Intermediate Hamiltonians for the arctan-regularized Coulomb potential

In the continuum in three dimensions, H = −½∇² + V(r) in atomic units, with V(r) = −arctan(0.25r)/r. Bound the lowest level E with ℓ = 0 and with ℓ = 1, by splitting off a solvable Coulomb Hamiltonian H₀ and projecting the rest on N functions. Errors, in brackets, are relative to the binding energy.

Bounds are rounded outwards (lower ones down, upper ones up), and the Sturmians' κ and Z in the safe direction. Errors come from the printed numbers.

Write H = H₀ + W with W > 0. By Cauchy–Schwarz, W ≥ Σ|i⟩(B⁻¹)ᵢⱼ⟨j| for any N functions, where Bᵢⱼ = ⟨i|1/W|j⟩. Bazley takes H₀'s lowest eigenstates, so the levels are bounded below by those of an N×N matrix, but capped at the first level of H₀ that is left out. Ritz's upper bound uses ⟨i|W|j⟩ in place of B⁻¹. Integrals and eigenvalues are enclosed in interval arithmetic, and errors are measured from the middle of a validated node count's interval. The tables give that matrix's lowest eigenvalue, the cap, and the resulting bounds.

For ℓ = 0, −0.145000112 < E < −0.145000111, and the next level is between −0.08127 and −0.08126. The base potential −1.6/r leaves W = 1.6/r − arctan(0.25r)/r. H₀'s levels begin −1.28, −0.32 and −32/225, and its first two reduced radial functions are r e^(−8r/5) and (1 − 4r/5)r e^(−4r/5). In the first, ⟨1/W⟩ ≈ 0.727666, whose inverse 1.37426 replaces ⟨W⟩ ≈ 2.31555. For N = 2, with normalized functions, B ≈ [[0.727666, −0.382219], [−0.382219, 4.90772]] and B⁻¹ ≈ [[1.43287, 0.111594], [0.111594, 0.212452]].
N | matrix's lowest | cap | lower | Ritz | lower, next level
1 | 0.0943 | −0.32 | −0.320 (121%) | 1.04 (817%) | −0.320 (294%)
2 | −0.14883 | −32/225 | −0.1489 (2.7%) | −0.124 (14%) | −0.1423 (75%)
3 | −0.14802 | −0.08 | −0.1481 (2.1%) | −0.1434 (1.1%) | −0.0850 (4.6%)
4 | −0.14778 | −0.0512 | −0.1478 (1.9%) | −0.1436 (0.97%) | −0.0838 (3.1%)
6 | −0.14763 | −32/1225 | −0.1477 (1.9%) | −0.1437 (0.90%) | −0.0834 (2.6%)
The cap sets the lower bound on E at N = 1.

The deeper base −3.7/r, tuned for N = 6, has the levels −6.845, −1.71125 and −1369/1800. In its lowest state, ⟨1/W⟩ ≈ 0.113714, whose inverse 8.79399 replaces ⟨W⟩ ≈ 13.4411. For N = 2, with normalized functions, B ≈ [[0.113714, −0.0450053], [−0.0450053, 0.497205]] and B⁻¹ ≈ [[9.12074, 0.825578], [0.825578, 2.08597]].
N | matrix's lowest | cap | lower | Ritz | lower, next level
1 | 1.949 | −1.71125 | −1.72 (1090%) | 6.60 (4650%) | −1.72 (2020%)
2 | 0.0662 | −1369/1800 | −0.761 (425%) | 0.192 (232%) | −0.761 (836%)
3 | −0.1231 | −0.4278125 | −0.428 (195%) | −0.106 (27%) | −0.428 (427%)
4 | −0.1449316 | −0.2738 | −0.274 (89%) | −0.1428 (1.5%) | −0.274 (237%)
6 | −0.145722 | −1369/9800 | −0.14573 (0.50%) | −0.14454 (0.32%) | −0.1397 (72%)
The cap sets the lower bound on E at N = 1, 2, 3 and 4.

Bound Coulomb states are not complete, but the Sturmians Sₙ, which are r e^(−κr) times Laguerre polynomials orthonormal in the weight 1/r, are. With a base −Z/r, they make H₀ + ½κ² diagonal, with entries κ(n + 1) − Z for n = 0, 1, …. Projecting W on Sₙ/r then proves E ≥ −½κ² if that diagonal plus B⁻¹ is positive, and no omitted entry is negative. Any Z ≥ 1.6 keeps W positive, and Z is taken about as large as the omitted entries allow. The Ritz column uses its own κ, at which −½κ² is its result. For N = 1, κ = 0.8 and Z = 1.6 give the entries −0.8 and 0, and B⁻¹ ≈ 1.28062 lifts the first to 0.48. For N = 2, κ = 0.538565 and Z = 1.61 give the entries −1.071435, −0.53287 and 0.005695. Then B ≈ [[0.86775410, −0.21059075], [−0.21059075, 1.2003120]], and the sum [[0.1322145, 0.2111763], [0.2111763, 0.3372969]] has determinant 1.1×10⁻⁷.
N | κ | Z | lower | Sturmian Ritz | time
1 | 0.8 | 1.6 | −0.320 (121%) | −0.104 (28%) | 0.1 s
2 | 0.538565 | 1.61 | −0.145027 (0.019%) | −0.1417 (2.3%) | 0.3 s
3 | 0.53851733 | 2.15 | −0.14500046 (0.00024%) | −0.1449990 (0.00077%) | 0.6 s
From below, two Sturmians beat the best result with six bound states.

For ℓ = 1, −0.100251038 < E < −0.100251036, and the next level is between −0.061041 and −0.061040. With the base −1.6/r, H₀'s levels begin −0.32, −32/225 and −0.08, and its first two reduced radial functions are r²e^(−4r/5) and (1 − 4r/15)r²e^(−8r/15). In the first, ⟨1/W⟩ ≈ 3.73008, whose inverse 0.268091 replaces ⟨W⟩ ≈ 0.428000. For N = 2, with normalized functions, B ≈ [[3.730076, −2.436616], [−2.436616, 17.46789]] and B⁻¹ ≈ [[0.294969, 0.0411455], [0.0411455, 0.0629873]].
N | matrix's lowest | cap | lower | Ritz | lower, next level
1 | −0.0519 | −32/225 | −0.143 (43%) | 0.108 (208%) | −0.1423 (133%)
2 | −0.101402 | −0.08 | −0.1015 (1.2%) | −0.0987 (1.5%) | −0.0800 (31%)
3 | −0.100644 | −0.0512 | −0.10065 (0.40%) | −0.10007 (0.18%) | −0.0625 (2.4%)
4 | −0.100511 | −8/225 | −0.10052 (0.27%) | −0.10014 (0.11%) | −0.06163 (0.97%)
6 | −0.100439 | −0.02 | −0.10044 (0.19%) | −0.100174 (0.077%) | −0.06136 (0.52%)
The cap sets the lower bound on E at N = 1.

The deeper base −3.5/r, tuned for N = 6, has the levels −49/32, −49/72 and −49/128. In its lowest state, ⟨1/W⟩ ≈ 0.461148, whose inverse 2.16850 replaces ⟨W⟩ ≈ 2.82356. For N = 2, with normalized functions, B ≈ [[0.4611479, −0.1882455], [−0.1882455, 1.315506]] and B⁻¹ ≈ [[2.30303, 0.329558], [0.329558, 0.807323]].
N | matrix's lowest | cap | lower | Ritz | lower, next level
1 | 0.6373 | −49/72 | −0.681 (579%) | 1.30 (1400%) | −0.681 (1020%)
2 | −0.0118 | −49/128 | −0.383 (282%) | 0.036 (136%) | −0.383 (527%)
3 | −0.09182 | −0.245 | −0.245 (144%) | −0.086 (14%) | −0.245 (301%)
4 | −0.100062 | −49/288 | −0.171 (71%) | −0.09983 (0.42%) | −0.171 (180%)
6 | −0.10025466 | −49/512 | −0.1002547 (0.0037%) | −0.1002472 (0.0038%) | −0.0958 (57%)
The cap sets the lower bound on E at N = 1, 2, 3 and 4.

With Sturmians, the entries are κ(n + 2) − Z. For N = 1, κ = 0.534 and Z = 1.6 give the entries −0.532 and 0.002, and B⁻¹ ≈ 0.834517 lifts the first to 0.30. For N = 2, κ = 0.447789 and Z = 1.79 give the entries −0.894422, −0.446633 and 0.001156. Then B ≈ [[1.0482718, −0.25781319], [−0.25781319, 1.2862728]], and the sum [[0.10899243, 0.20111867], [0.20111867, 0.37111814]] has determinant 3.5×10⁻⁷.
N | κ | Z | lower | Sturmian Ritz | time
1 | 0.534 | 1.6 | −0.143 (43%) | −0.083 (17%) | 0.1 s
2 | 0.447789 | 1.79 | −0.1002575 (0.0064%) | −0.09968 (0.57%) | 0.3 s
3 | 0.44777519 | 2.23 | −0.10025132 (0.00028%) | −0.1002413 (0.0097%) | 0.6 s
From below, three Sturmians beat the best result with six bound states.